A moment hierarchy for spins 1/2 on a truncated octahedron

All 24 sites have spin s = 1/2. H = Σ J Sᵢ·Sⱼ over 36 bonds:
J = 1 on the path 1–2–…–24, 1–6, 1–16, 2–15, 3–12, 4–11, 5–8, 7–18, 9–20, 10–21, 13–22, 14–23, 17–24, 19–24
It has 1.7×10⁷ states and 48 site symmetries. Enclose its ground-state energy E₀.

Bounds are rounded outwards (lower ones down, upper ones up). Gaps and percentages come from the printed bounds.

Luttinger–Tisza. The matrix J has det(x − J) = (x + 3)(x + 1)³(x − 1)³(x − 3)(x² − 3)²(x² + 2x − 1)³(x² − 2x − 1)³. Its lowest eigenvalue is −3, so J + μ ⪰ 0 for μ = 3. Then H + ½Σ μSᵢ² is a sum of squares, and E₀ ≥ −½Σ μ s(s+1) = −½(24×3×0.75) ≥ −27.000. With s² instead, unentangled states have ⟨H⟩ ≥ −9.000.

Or split H into solvable pieces and their symmetry images, and add up the minima. S(A) sums the spins on the sites A:
  0.5 S₁·S(2,6,16) ≥ −0.5×(1/2)×(3/2 + 1) = −0.625 [24 images]
Pairs in several pieces get their full J: 2×0.5 = 1 on 1–2, 1–6 (and pairs equivalent by symmetry). So E₀ ≥ −24×0.625 = −15. Luttinger–Tisza's optimum would make 0.5 S₁·S(2,6,16) ≈ −1.12, below its minimum.

Singlets on 1–16, 2–15, 3–12, 4–11, 5–8, 6–7, 9–20, 10–21, 13–22, 14–23, 17–24, 18–19 give E₀ ≤ −12×0.75 = −9.

Matrix-product states of spin 0 keeping 10, 30, 100 and 300 multiplets (9 s) certify E₀ ≤ −13.334, −13.513, −13.536 and −13.536. From below, minimize ⟨H⟩ over moments that obey ⟨O†O⟩ ≥ 0 for O in a growing span of operators, and two commutator conditions that any ground state meets. Quadratics are Sᵢ·Sⱼ, Sᵢ×Sⱼ and the symmetric traceless tensors SᵢᵃSⱼᵇ. Gaps are relative to the best trial energy, −13.536:
  the identity and the 24 spins, which is Luttinger–Tisza with the best μ (12 moments, <0.1 s): E₀ ≥ −27.000, gap 99.5%
  + quadratics on the 36 bonds (71 moments, 0.1 s): E₀ ≥ −14.238, gap 5.2%
  + quadratics on 96 pairs within distance 2 (290 moments, 0.5 s): E₀ ≥ −14.111, gap 4.2%
  + quadratics on all 276 pairs (776 moments, 6 s): E₀ ≥ −13.800, gap 2.0%
  + ⟨[H, Sᵢ·Sⱼ×Sₖ]⟩ = 0 (776 moments, 6 s): E₀ ≥ −13.779, gap 1.8%
  + ⟨[O†, [H, O]]⟩ ≥ 0 (776 moments, 10 s): E₀ ≥ −13.703, gap 1.2%
  + Sᵢ(Sⱼ·Sₖ) and Sᵢ·Sⱼ×Sₖ on connected sites (1446 moments, 16 s): E₀ ≥ −13.593, gap 0.42%
So −0.5664 ≤ E₀/24 ≤ −0.5640. Entanglement gains at least −9 + 13.536 = 4.536, and the enclosure's width, 0.057, is 1.3% of that.

The quadratics gain 13.2 in reaching −13.800. That bound falls to −13.978 (1% of the gain lost) without Sᵢ·Sⱼ, falls to −13.893 (under 1% of the gain lost) without Sᵢ×Sⱼ and falls to −13.809 (under 1% of the gain lost) without the tensors.

Uncertified mean ⟨Sᵢ·Sⱼ⟩ in the last relaxation (trial state in brackets), for 216 of the 276 pairs:
  distance 1: −0.403 (−0.403) on 24 pairs like 1–2, −0.326 (−0.322) on 12 pairs like 1–6
  distance 2: 0.173 (0.169) on 48 pairs like 1–3, 0.222 (0.222) on 12 pairs like 1–15
  distance 3: −0.166 (−0.159) on 24 pairs like 1–4, −0.153 (−0.149) on 24 pairs like 1–8, −0.144 (−0.145) on 24 pairs like 1–12
  distance 4: 0.121 (0.117) on 12 pairs like 1–9
  distance 5: −0.118 (−0.117) on 24 pairs like 1–10
  distance 6: 0.112 (0.112) on 12 pairs like 1–21
The pieces' gap of 11% arises as the trial state's unrounded correlations give 0.5 S₁·S(2,6,16) ≈ −0.56 against −0.625.

With ⟨H⟩ at most the trial energy, quadratics and commutators certify that in any ground state ⟨Sᵢ·Sⱼ⟩, averaged over the 12 pairs like 1–6, is in [−0.399, −0.257], below the unentangled limit −0.25. Likewise S(S+1) ≤ 1.4, so the total spin is 0. As no loop is frustrated, Lieb–Mattis agrees.